Order of two Bloch levels at k = (1, 0) in a centred rectangular lattice with plane group cm

A particle in the infinite continuum has H = −∇² + V, with

V = 0.3 C₁ + 0.5 C₂ − 0.2 C₃
C₁ = cos x cos y
C₂ = cos x sin y
C₃ = cos 2y

The coordinates are the phases bᵢ·r of the conventional cell's reciprocal basis, so ∇² = ∂x² + 2∂y², with energies in units of ħ²b₁²/2m. Reciprocal vectors G = (h, j) have integer entries with h + j even, and |G|² = h² + 2j².

At Bloch vector k = (1, 0), sector A is odd under (x, y) → (−x, y). Sector B is even under (−x, y). Bound their lowest levels, E_A and E_B, and Δ = E_B − E_A.

Bounds are rounded outwards (lower ones down, upper ones up). Percentages, and bounds on Δ for this V, come from the printed numbers.

Term by term V ≥ −(0.3×1 + 0.5×1 + 0.2×1) = −1, and subdividing the cell proves V ≥ v = −0.613.

Sector A has symmetrized waves of kinetic energy 1, 6, 6, …, of which nine are needed.

function | kinetic energy t | mean square
f₁ = sin x | 1 | 1/2
f₂ = sin 2x sin y | 6 | 1/4
f₃ = sin 2x cos y | 6 | 1/4
f₄ = sin 3x | 9 | 1/2
f₅ = sin x sin 2y | 9 | 1/4
f₆ = sin x cos 2y | 9 | 1/4
f₇ = sin 3x sin 2y | 17 | 1/4
f₈ = sin 3x cos 2y | 17 | 1/4
f₉ = sin 2x sin 3y | 22 | 1/4

C₁f₁ = (1/2) f₃
C₂f₁ = (1/2) f₂
C₃f₁ = f₆
Vf₁ = 0.25 f₂ + 0.15 f₃ − 0.2 f₆
C₁f₂ = (1/4) f₅ + (1/4) f₇
C₂f₂ = (1/4) f₁ + (1/4) f₄ − (1/4) f₆ − (1/4) f₈
C₃f₂ = −(1/2) f₂ + (1/2) f₉
Vf₂ = 0.125 f₁ + 0.1 f₂ + 0.125 f₄ + 0.075 f₅ − 0.125 f₆ + 0.075 f₇ − 0.125 f₈ − 0.1 f₉

So f₁ has energy θ = 1, and squared couplings (after normalization) w₂ = 0.25²/2 = 0.03125, w₃ = 0.15²/2 = 0.01125 and w₆ = 0.2²/2 = 0.02. Orthogonal to f₁ and f₂, H ≥ t + v ≥ 6 − 0.613 = 5.387. So E = 0.9887 is a lower bound if the Schur complement of H − E on f₁ and f₂ is nonnegative. Each other function lowers that by at most the product of its couplings over t + v − E, which leaves 1/2 × [[a, b], [b, c]], with
a = 0.0113 − 0.01125/4.3983 − 0.02/7.3983 ≥ 0.00603
c = 2.55565 − 0.02625/7.3983 − 0.010625/15.3983 − 0.005/20.3983 ≥ 2.55116
|b| = |0.125 − 0.0125/7.3983| ≤ 0.12332
As a > 0 and ac ≥ b², E_A ≥ 0.9887. From above, f₁ + u f₂ has energy (1 + 0.25 u + 3.05 u²)/(1 + 0.5 u²), and u = −0.049 gives E_A ≤ 0.9939.

Sector B starts at t = 1, 2, 2, …, of which eight are needed.

function | t | mean square
g₁ = cos x | 1 | 1/2
g₂ = cos y | 2 | 1/2
g₃ = sin y | 2 | 1/2
g₄ = cos 2x cos y | 6 | 1/4
g₅ = cos 2x sin y | 6 | 1/4
g₆ = cos x cos 2y | 9 | 1/4
g₇ = cos x sin 2y | 9 | 1/4
g₈ = sin 3y | 18 | 1/2

C₁g₁ = (1/2) g₂ + (1/2) g₄
C₂g₁ = (1/2) g₃ + (1/2) g₅
C₃g₁ = g₆
Vg₁ = 0.15 g₂ + 0.25 g₃ + 0.15 g₄ + 0.25 g₅ − 0.2 g₆
C₁g₃ = (1/2) g₇
C₂g₃ = (1/2) g₁ − (1/2) g₆
C₃g₃ = −(1/2) g₃ + (1/2) g₈
Vg₃ = 0.25 g₁ + 0.1 g₃ − 0.25 g₆ + 0.15 g₇ − 0.1 g₈

Here θ = 1, and w₂ = 0.15² = 0.0225, w₃ = 0.25² = 0.0625, w₄ = 0.15²/2 = 0.01125, w₅ = 0.25²/2 = 0.03125 and w₆ = 0.2²/2 = 0.02. Keeping g₁ and g₃, with E = 0.891 below 2 − 0.613:
a = 0.109 − 0.0225/0.496 − 0.0425/4.496 − 0.02/7.496 ≥ 0.0515
c = 1.209 − 0.0425/7.496 − 0.01/16.496 ≥ 1.2027
|b| = |0.25 − 0.025/7.496| ≤ 0.2467
As a > 0 and ac ≥ b², E_B ≥ 0.891. From above, g₁ + u g₃ has energy (1 + 0.5 u + 2.1 u²)/(1 + u²), and u = −0.22 gives E_B ≤ 0.946.

So far −0.1029 ≤ Δ ≤ −0.0427, which already puts B lower. Now let P project on a sector's n functions of least kinetic energy, listed above or not. Ritz's upper bound ignores the rest. Schur's lower bound keeps the couplings to them, but lowers V to −0.613 among them. Aronszajn's lowers W = V + 0.613 ≥ 0 to WP(PWP)⁻¹PW, and also bounds the second level, which Temple's inequality needs.

sector | n | Ritz (upper) | Schur | Aronszajn | Temple | (upper − best lower)/splitting | time
A | 1 | 1.000 | 0.987 | 0.987 | 0.985 | 17% | 4 ms
A | 3 | 0.9916 | 0.9889 | 0.9889 | 0.9876 | 3.6% | 3 ms
A | 8 | 0.9891770 | 0.9891747 | 0.9891747 | 0.9891675 | 0.0031% | 3 ms
A | 19 | 0.98917481 | 0.98917480 | 0.98917480 | 0.98917480 | 1.3×10⁻⁵% | 4 ms
B | 1 | 1.00 | 0.83 | 0.86 | 0.61 | 186% | 5 ms
B | 3 | 0.924 | 0.912 | 0.913 | 0.866 | 15% | 4 ms
B | 8 | 0.914096 | 0.914043 | 0.914044 | 0.913239 | 0.069% | 4 ms
B | 21 | 0.91404578 | 0.91404577 | 0.91404577 | 0.91404573 | 1.3×10⁻⁵% | 5 ms

Hence −0.07512904 ≤ Δ ≤ −0.07512902, and B is lower. Among all the levels at this k (uncertified), E_A is band 2 and E_B is band 1.

First-order perturbation theory gives Δ = 0, missing the splitting. Second order gives 1 − 0.0425/5 − 0.02/8 ≈ 0.98900 for A, which is provably too low, by about 0.23% of |Δ|. For B it gives 1 − 0.085/1 − 0.0425/5 − 0.02/8 ≈ 0.90400, which is provably too low, by about 13% of |Δ|.

By Hellmann–Feynman, ⟨C⟩ is a level's slope in that term's amplitude. Every term has mean 0 in f₁ and g₁. The means in the converged states are uncertified, and the last column is proved.

term | mean in state A | in state B | Δ without the term
C₁ | −0.02 | −0.16 | [−0.0527, −0.0526]
C₂ | −0.02 | −0.22 | [−0.0249, −0.0248]
C₃ | 0.02 | 0.01 | [−0.0786, −0.0785]